Ising network of six spins with a uniform cavity mode

With Pauli matrices X, Y, Z, and no cut-off on the quanta, whose energy is the unit,
H = h + a†a + gV(a + a†), g = 0.4,
h = X₁ + X₂ + X₃ + X₄ + X₅ + X₆ − 0.25(Z₁Z₂ + Z₁Z₄ + Z₁Z₆ + Z₂Z₃ + Z₂Z₅ + Z₂Z₆ + Z₃Z₄ + Z₃Z₅ + Z₃Z₆ + Z₄Z₅ + Z₅Z₆),
V = Z₁ + Z₂ + Z₃ + Z₄ + Z₅ + Z₆.
Enclose the lowest energy E.

Bounds are rounded outwards (lower ones down, upper ones up). Gaps come from the printed numbers.

h has the lowest level −6.229. With |A|² = A†A, dropping |a + gV|² leaves h − 0.16V² ≥ −9.754, where
V² = 6 + 2(Z₁Z₂ + Z₁Z₃ + Z₁Z₄ + Z₁Z₅ + Z₁Z₆ + Z₂Z₃ + Z₂Z₄ + Z₂Z₅ + Z₂Z₆ + Z₃Z₄ + Z₃Z₅ + Z₃Z₆ + Z₄Z₅ + Z₄Z₆ + Z₅Z₆).
The bound ignores the commutators
C = [h, V] = −2i(Y₁ + Y₂ + Y₃ + Y₄ + Y₅ + Y₆),
D = [V, C] = −4(X₁ + X₂ + X₃ + X₄ + X₅ + X₆),
C†C = 24 + 8(Y₁Y₂ + Y₁Y₃ + Y₁Y₄ + Y₁Y₅ + Y₁Y₆ + Y₂Y₃ + Y₂Y₄ + Y₂Y₅ + Y₂Y₆ + Y₃Y₄ + Y₃Y₅ + Y₃Y₆ + Y₄Y₅ + Y₄Y₆ + Y₅Y₆).

Eigenstates have ⟨[H, Va]⟩ = ⟨(C − V)a − gV²⟩ = 0. Adding cg times this and its adjoint turns the square into |a + g(1 − c)V − gcC|², and leaves h − g²[(1 + c²)V² − c(1 − c)D + c²C†C]. Its lowest level, a lower bound on E for any c, is at least −9.713 at c = 0.03, −9.695 at 0.05, −9.688 at 0.1, −9.734 at 0.15 and −9.836 at 0.2 (near the best of eleven values tried, 30 ms in all). For c = 0.1 the operator is
h − 0.1616V² + 0.0144D − 0.0016C†C = −1.008 + 0.9424(X₁ + X₂ + X₃ + X₄ + X₅ + X₆) − 0.0128(Y₁Y₂ + Y₁Y₃ + Y₁Y₄ + Y₁Y₅ + Y₁Y₆ + Y₂Y₃ + Y₂Y₄ + Y₂Y₅ + Y₂Y₆ + Y₃Y₄ + Y₃Y₅ + Y₃Y₆ + Y₄Y₅ + Y₄Y₆ + Y₅Y₆) − 0.5732(Z₁Z₂ + Z₁Z₄ + Z₁Z₆ + Z₂Z₃ + Z₂Z₅ + Z₂Z₆ + Z₃Z₄ + Z₃Z₅ + Z₃Z₆ + Z₄Z₅ + Z₅Z₆) − 0.3232(Z₁Z₃ + Z₁Z₅ + Z₂Z₄ + Z₄Z₆).

The adiabatic bound works with the coordinate q = (a + a†)/2 instead. The zero-point energy of an oscillator of frequency κ gives a†a ≥ (1 − κ²)q² − (1 − κ)/2, and what is left can be minimized at each q. The lowest level of h + 0.8qV is concave in q, so it lies above its chords, and its slope is at most 4.8 in size. At q = 0, ±0.4, …, ±2.8 it is at least −6.23, −7.031, −8.454, −10.061, −11.761, −13.517, −15.309, −17.126. With κ = 0.05 the worst piece is −4.557 − 4.48q + 0.9975q² − 0.475, at q ≈ 2.246, so E ≥ −10.063. A finer and wider grid gives −10.059 at κ = 0.05, and a coherent state at q = 2.2 gives E ≤ −9.568.

Ritz gives −7.038 with 1 quantum, −7.721 with 2, −8.668 with 4, −9.431 with 8 and −9.59065 with 16. From below, E ≥ x if every 64×64 pivot Fₙ = h + n − x − (n + 1)g²VFₙ₊₁⁻¹V is positive, where a completed square shows Fₙ ≥ n/2 for large n. With that and Ritz at 40 quanta, E is in [−9.5909047, −9.5909046] (0.2 s). Relative to the shift from h's level (≈ 3.36) the gaps are 4.9% (square), 2.9% (commutator) and 14% (adiabatic).

uncertified means | h | V² | D | C†C
lowest level at c = 0 | −4.88 | 30.46 | 10.52 | 17.01
at c = 0.1 | −4.73 | 31.35 | 9.60 | 18.73
Ritz state, with ⟨a†a⟩ ≈ 5.0 | −4.56 | 32.03 | 8.67 | 23.37

As g varies, with the lower bounds on the left:
g | square | commutator (c) | adiabatic (κ) | E | coherent state
0.1 | −6.348 | −6.320 (0.25) | −6.351 (0.8) | [−6.291, −6.290] | −6.229
0.2 | −6.779 | −6.689 (0.2) | −6.805 (0.3) | [−6.560, −6.559] | −6.390
0.3 | −7.804 | −7.705 (0.15) | −7.978 (0.1) | [−7.547, −7.546] | −7.500
0.4 | −9.754 | −9.688 (0.1) | −10.059 (0.05) | [−9.591, −9.590] | −9.568
0.6 | −16.380 | −16.342 (0.05) | −16.784 (0) | [−16.291, −16.290] | −16.282
0.8 | −26.201 | −26.176 (0.02) | −26.640 (0) | [−26.142, −26.141] | −26.138